Grand potential of free fermions on the dual martini lattice with two types of bond at T = 1

The infinite dual martini lattice has sites A and B in each cell (r₁,r₂). With a bare letter meaning cell 0, the bonds of type 1 are the translates of A–A(1,0), A–A(0,1), A–B, A–B(−1,0) and A–B(0,−1); those of type 2 are the translates of A–A(1,−1). Spinless fermions hop with the one-particle matrix h, whose elements are −2 on type 1 and −1 on type 2, at zero chemical potential. With Boltzmann's constant 1, bound W = −T ln 2 − Ω, where Ω is the grand potential per site.

Bounds are rounded outwards (lower ones down, upper ones up), and the gaps between them come from the printed numbers.

Over h's eigenvalues ε, Ω = ⟨ε⟩/2 − T⟨ln 2cosh(ε/2T)⟩. So W is the mean of g(x) = ln cosh((1/2)√x) over the spectrum of x = h². As a sum of T ln(1 + x/ν²) over Matsubara frequencies ν, g has derivatives of alternating sign. The absolute entries of h map the site weights (2, 1) to (26, 12), at most 13 times as much, so x ≤ 169.

Summing the squares in a row of hᵏ gives the diagonal of h²ᵏ.
At A, h²: 7×2² + 2×1² = 30; h⁴: 30² + 2×12² + 8×8² + 4×6² + 12×4² + 2×2² + 2×1² = 2046.
At B, h²: 3×2² = 12; h⁴: 12² + 2×8² + 4×6² + 10×4² + 2×2² = 584; h⁶: 2×100² + 92² + 3×48² + 3×40² + 4×36² + 2×34² + 2×32² + 2×28² + 2×24² + 5×16² + 4×12² + 2×10² + 10×8² + 2×4² + 2×2² = 55176.

For k = 0, 1, …, the moments mₖ = ⟨xᵏ⟩ begin 1, 21, 1315, 133458, 16215843, 2130691846, 292299440782, 41238853647236. The means of (169 − x)xᵏ begin 148, 2234, 88777, 6338559, 609785621, 67787481192.

A Gauss, Radau or Lobatto rule replaces the spectrum by a few weighted nodes with the same moments up to order K, fixing none, one or both ends of x's range as nodes. The others are the roots of a polynomial that is orthogonal under the weight which vanishes at those ends. The rule integrates a Hermite interpolant of g, whose remainder has one sign, so rules with a node at 0 give lower bounds and the others upper bounds.
K = 1: Lobatto gives (148/169) g(0) + (21/169) g(169), so W ≥ 0.721.
   Gauss gives g(21), so W ≤ 1.609.
K = 2: Radau gives (874/1315) g(0) + (441/1315) g(1315/21), so W ≥ 1.094.
   Radau gives 0.9616 g(1117/74) + 0.03837 g(169) ≈ 1.221 + 0.223, so W ≤ 1.444.
K = 3: Lobatto gives 0.5431 g(0) + 0.4349 g(39.74) + 0.02199 g(169) ≈ 0 + 1.0701 + 0.1277, so W ≥ 1.197.
   Gauss, from the roots of 874x² − 105843x + 1073393, gives 0.9005 g(11.17) + 0.09952 g(109.9) ≈ 0.912 + 0.453, so W ≤ 1.365.
K = 4: Radau, from the roots of x² − 153.7512x + 3272.609, gives 0.4152 g(0) + 0.52563 g(25.521) + 0.05915 g(128.2) ≈ 0 + 0.9667 + 0.2939, so W ≥ 1.260.
   Radau, from the roots of x² − 90.79003x + 770.5940, gives 0.85521 g(9.4769) + 0.1319909 g(81.31316) + 0.012797 g(169) ≈ 0.762064 + 0.503633 + 0.074310, so W ≤ 1.341.

Gaps are relative to the last row's midpoint, W ≈ 1.30, and some odd K are skipped.
K | W ≥ | W ≤ | gap/W
5 | 1.279 | 1.322 | 3.3%
6 | 1.291 | 1.315 | 1.8%
7 | 1.296 | 1.309 | 1.0%
8 | 1.2997 | 1.3066 | 0.53%
10 | 1.3017 | 1.3040 | 0.18%
12 | 1.30232 | 1.30301 | 0.053%
14 | 1.30251 | 1.30274 | 0.018%
16 | 1.302587 | 1.302663 | 0.0058%
18 | 1.302612 | 1.302638 | 0.0020%
20 | 1.3026220 | 1.3026306 | 0.00066%
These rules and 20 exact moments took 0.2 s. The high-temperature series begins 21/8 − 1315/192 + 22243/480 − 13127111/30720 ≈ −385.2, with growing terms. Over a range of T, K = 8 gives:
T | W ≥ | W ≤
4 | 0.578588 | 0.578589
2 | 0.93828 | 0.93843
1 | 1.2997 | 1.3066
1/2 | 1.551 | 1.591
1/4 | 1.685 | 1.760

Now reverse the hopping's sign on the A–A(1,−1) bonds.
At A, h²: 7×2² + 2×1² = 30; h⁴: 30² + 2×12² + 4×8² + 12×4² + 6×2² + 2×1² = 1662; h⁶: 4×140² + 2×84² + 60² + 2×43² + 4×38² + 2×32² + 8×24² + 2×18² + 4×16² + 4×12² + 16×8² + 6×6² + 2×2² + 2×1² = 115740.
At B, h²: 3×2² = 12; h⁴: 12² + 2×8² + 10×4² + 6×2² = 456; h⁶: 2×84² + 60² + 4×28² + 5×24² + 2×18² + 6×16² + 10×8² + 2×6² + 8×4² + 2×2² = 26760.
The moments become 1, 21, 1059, 71250, 5423907, 441488646, …, first differing at m₂. With the same K for both models, it takes K = 7 to prove that this lowers Ω, by W ≥ 1.314 against the old bound, W ≤ 1.309.